Choosing moments to bound the energy of an acyclic C₁₃H₁₅ anion in the Hubbard model

The neutral parent is C₁₃H₁₅, with the SMILES [CH2]C=C(C=C(C=C)C([CH2])=C)C([CH2])=C. Its 13 carbons, numbered in that order, have one π orbital each, and the 12 bonds are 1–2–…–7, 8–9, 11–12, 3–11, 5–8, 8–10 and 11–13. The Hamiltonian is H = −t Σ hᵢⱼ + U Σ nᵢ↑nᵢ↓, where hᵢⱼ = Σσ (c†ᵢσ cⱼσ + h.c.) hops along a bond. Here t = 1 and U = 4, so energies are in units of t.

E₀ is the lowest energy of this finite lattice model with 14 π electrons. Which of nine families of constraints raise a lower bound on it most cheaply?

Bounds are rounded outwards (lower ones down, upper ones up). Unless stated otherwise, gaps and percentages come from the printed numbers.

The Hückel levels are ±2.222, ±1.902, ±1.240, ±1.176, ±0.726 and 0 (three times), so 14 free electrons leave an open shell, with four in the three orbitals at 0, at a total of −14.53. With the interaction, the best determinant found, which breaks spin symmetry with |n↑ − n↓| up to 0.88, gives E₀ ≤ −2.4057, and a matrix-product state of bond dimension 200 gives E₀ ≤ −3.9487. Their difference, 1.5430, serves as the correlation energy.

A ground state makes the matrix ⟨A†B⟩ positive semidefinite for A, B in any list of operators, and has ⟨A†(Σnᵢ − 14)⟩ = 0, so the least ⟨H⟩ under these conditions is a lower bound. The first list has 1, cᵢσ, nᵢ, nᵢ↑nᵢ↓, cᵢ↑cᵢ↓, the spins Sᵢ and their adjoints. Averaging over spin rotations and the eight permutations of the atoms that preserve H leaves 223 unknown moments, and the bound is −10.5305. No state has the optimal moments found. They make atom 8 empty, single and double with probabilities p₀ = 0.000, p₁ = 1.000 and p₂ = 0.000, for which Cauchy–Schwarz limits √(⟨h₅₈⟩² + ⟨h₈₉⟩² + ⟨h₈,₁₀⟩²) to √(8p₁)(√p₀ + √p₂) = 0.00, yet they have √(0.783² + 1.286² + 1.286²) = 1.98.

At atom 3 the equations of motion are
  [c₃↑, H] = −c₂↑ − c₄↑ − c₁₁↑ + 4n₃↓c₃↑,
  [n₃↓c₃↑, H] = 4n₃↓c₃↑ − (n₃↓c₂↑ − S⁻₃c₂↓ + c†₂↓c₃↑c₃↓) − (n₃↓c₄↑ − S⁻₃c₄↓ + c†₄↓c₃↑c₃↓) − (n₃↓c₁₁↑ − S⁻₃c₁₁↓ + c†₁₁↓c₃↑c₃↓).
They suggest some of these nine candidates, each taken together with adjoints, spin-rotated images and i ↔ j:
- Hubbard operators: nᵢ↓cᵢ↑ on the 13 atoms
- bond hops: c†ᵢσ cⱼσ′ on the 12 bonds
- bond pairs: cᵢσ cⱼσ′ on the 12 bonds
- spin-dressed electrons: Sᶻᵢcⱼ↑ + S⁻ᵢcⱼ↓ on the 12 bonds
- charge-dressed electrons: nᵢcⱼ↑ on the 12 bonds
- spin-3/2 operators: S⁺ᵢcⱼ↓ on the 12 bonds
- spin-dressed Hubbard operators: Sᶻᵢ(nⱼ↓ − ½)cⱼ↑ + S⁻ᵢ(nⱼ↑ − ½)cⱼ↓ on the 12 bonds
- distant spin dressings: Sᶻᵢcₖ↑ + S⁻ᵢcₖ↓ on the 15 pairs i, k two bonds apart
- two-site density matrices: ρ ⪰ 0 on the 12 bonds

Each round tries every candidate left. The table gives the share of the remaining gap that it closes, and in brackets the moments that it adds. Of those that close at least 2% and a third of the round's largest share, the best per added moment is kept. A row ends when its family is kept. We stop after six rounds. Figures for sets whose bounds aren't printed use unrounded values.

candidate | round 1 | round 2 | round 3 | round 4 | round 5 | round 6
Hubbard operators | 79% (87) | 67% (72)
bond hops | 76% (245) | 64% (235) | 16% (235) | 9% (216) | 0.2% (216) | 0% (216)
bond pairs | 41% (108) | 24% (98) | 0% (98) | 0.1% (91) | 1% (91) | 0% (91)
spin-dressed electrons | 0% (200) | 43% (185) | 50% (277)
charge-dressed electrons | 50% (200) | 22% (185) | 13% (277) | 13% (418) | 10% (418) | 7% (566)
spin-3/2 operators | 0% (127) | 8% (117) | 1% (117) | 19% (72)
spin-dressed Hubbard operators | 0% (224) | 15% (209) | 14% (277) | 41% (389) | 37% (389)
distant spin dressings | 0% (265) | 12% (265) | 36% (348) | 41% (534) | 27% (522) | 41% (708)
two-site density matrices | 42% (15)

round | added | moments | largest block | seconds for the kept set | E₀ ≥ | gap/correlation energy
1 | two-site density matrices | 238 | 12 | 0.1 | −7.7439 | 246%
2 | Hubbard operators | 310 | 12 | 0.2 | −5.2161 | 82%
3 | spin-dressed electrons | 587 | 22 | 0.4 | −4.5815 | 41%
4 | spin-3/2 operators | 659 | 22 | 0.6 | −4.4614 | 33%
5 | spin-dressed Hubbard operators | 1048 | 32 | 1.5 | −4.2742 | 21%
6 | distant spin dressings | 1756 | 44 | 4.8 | −4.1403 | 12%

The spin-dressed electrons work together with the two-site density matrices: they raise the bound by under 0.001 in round 1, but by 1.649 in round 2. Once the Hubbard operators are in, the gain from bond hops falls from 2.414 to 0.201. Leaving one family out of the final set multiplies its gap by 1.23 (two-site density matrices), 8.0 (Hubbard operators), 2.8 (spin-dressed electrons), 1.00 (spin-3/2 operators), 1.96 (spin-dressed Hubbard operators) and 1.70 (distant spin dressings).

Here are some uncertified moments of the optima found, beside the symmetry-averaged trial state's. Some spin correlations are left out.

moment | round 1 | round 2 | round 6 | trial state
⟨n₁⟩ | 1.065 | 1.037 | 1.057 | 1.066
⟨n₂⟩ | 1.012 | 1.071 | 1.066 | 1.065
⟨n₃⟩ | 1.063 | 1.148 | 1.154 | 1.178
⟨n₄⟩ | 1.062 | 1.112 | 1.118 | 1.116
⟨n₈⟩ | 1.050 | 1.104 | 1.073 | 1.060
⟨n₁↑n₁↓⟩ | 0.111 | 0.090 | 0.114 | 0.125
⟨n₂↑n₂↓⟩ | 0.084 | 0.152 | 0.152 | 0.153
⟨n₃↑n₃↓⟩ | 0.095 | 0.219 | 0.238 | 0.260
⟨n₄↑n₄↓⟩ | 0.097 | 0.165 | 0.192 | 0.204
⟨n₈↑n₈↓⟩ | 0.119 | 0.201 | 0.178 | 0.167
⟨h₁₂⟩ | 1.304 | 1.262 | 1.273 | 1.314
⟨h₂₃⟩ | 1.216 | 0.963 | 0.839 | 0.780
⟨h₃₄⟩ | 1.053 | 1.006 | 1.033 | 1.068
⟨h₃,₁₁⟩ | 1.075 | 0.826 | 0.813 | 0.753
⟨h₈₉⟩ | 1.171 | 1.088 | 0.972 | 0.973
⟨S₁·S₂⟩ | – | – | −0.479 | −0.501
⟨S₂·S₃⟩ | – | – | −0.161 | −0.127
⟨S₃·S₄⟩ | – | – | −0.241 | −0.234
⟨S₃·S₁₁⟩ | – | – | −0.131 | −0.113

The mean occupations per one-electron orbital, each rounded on its own, are:

level | round 1 | round 2 | round 6 | trial state
−2.222 | 1.962 | 1.964 | 1.891 | 1.879
−1.902 | 1.942 | 1.985 | 1.875 | 1.866
−1.240 | 1.992 | 1.819 | 1.803 | 1.785
−1.176 | 1.955 | 1.791 | 1.792 | 1.772
−0.726 | 1.974 | 1.700 | 1.769 | 1.766
0.000 | 1.326 | 1.199 | 1.200 | 1.237
0.726 | 0.038 | 0.533 | 0.419 | 0.340
1.176 | 0.065 | 0.227 | 0.269 | 0.275
1.240 | 0.015 | 0.211 | 0.268 | 0.286
1.902 | 0.060 | 0.102 | 0.173 | 0.177
2.222 | 0.017 | 0.072 | 0.140 | 0.144

With the multipliers checked in interval arithmetic, the families kept give −4.1403 ≤ E₀ ≤ −3.9487. For other values of U, here is the bracket with the first list and Hubbard operators, and the share of it that one more family closes.

U | 1 | 2 | 8 | 16
E₀ ≤ | −11.243 | −8.432 | 2.444 | 12.032
E₀ ≥ | −11.661 | −9.229 | 0.631 | 10.062
bond hops | 11% | 11% | 6% | 3%
bond pairs | 0% | 0% | 0% | 0%
spin-dressed electrons | 59% | 54% | 51% | 54%
charge-dressed electrons | 13% | 14% | 20% | 36%
spin-3/2 operators | 0% | 0% | 0% | 0%
spin-dressed Hubbard operators | 6% | 8% | 16% | 28%
distant spin dressings | 59% | 50% | 33% | 31%
two-site density matrices | 4% | 2% | 27% | 55%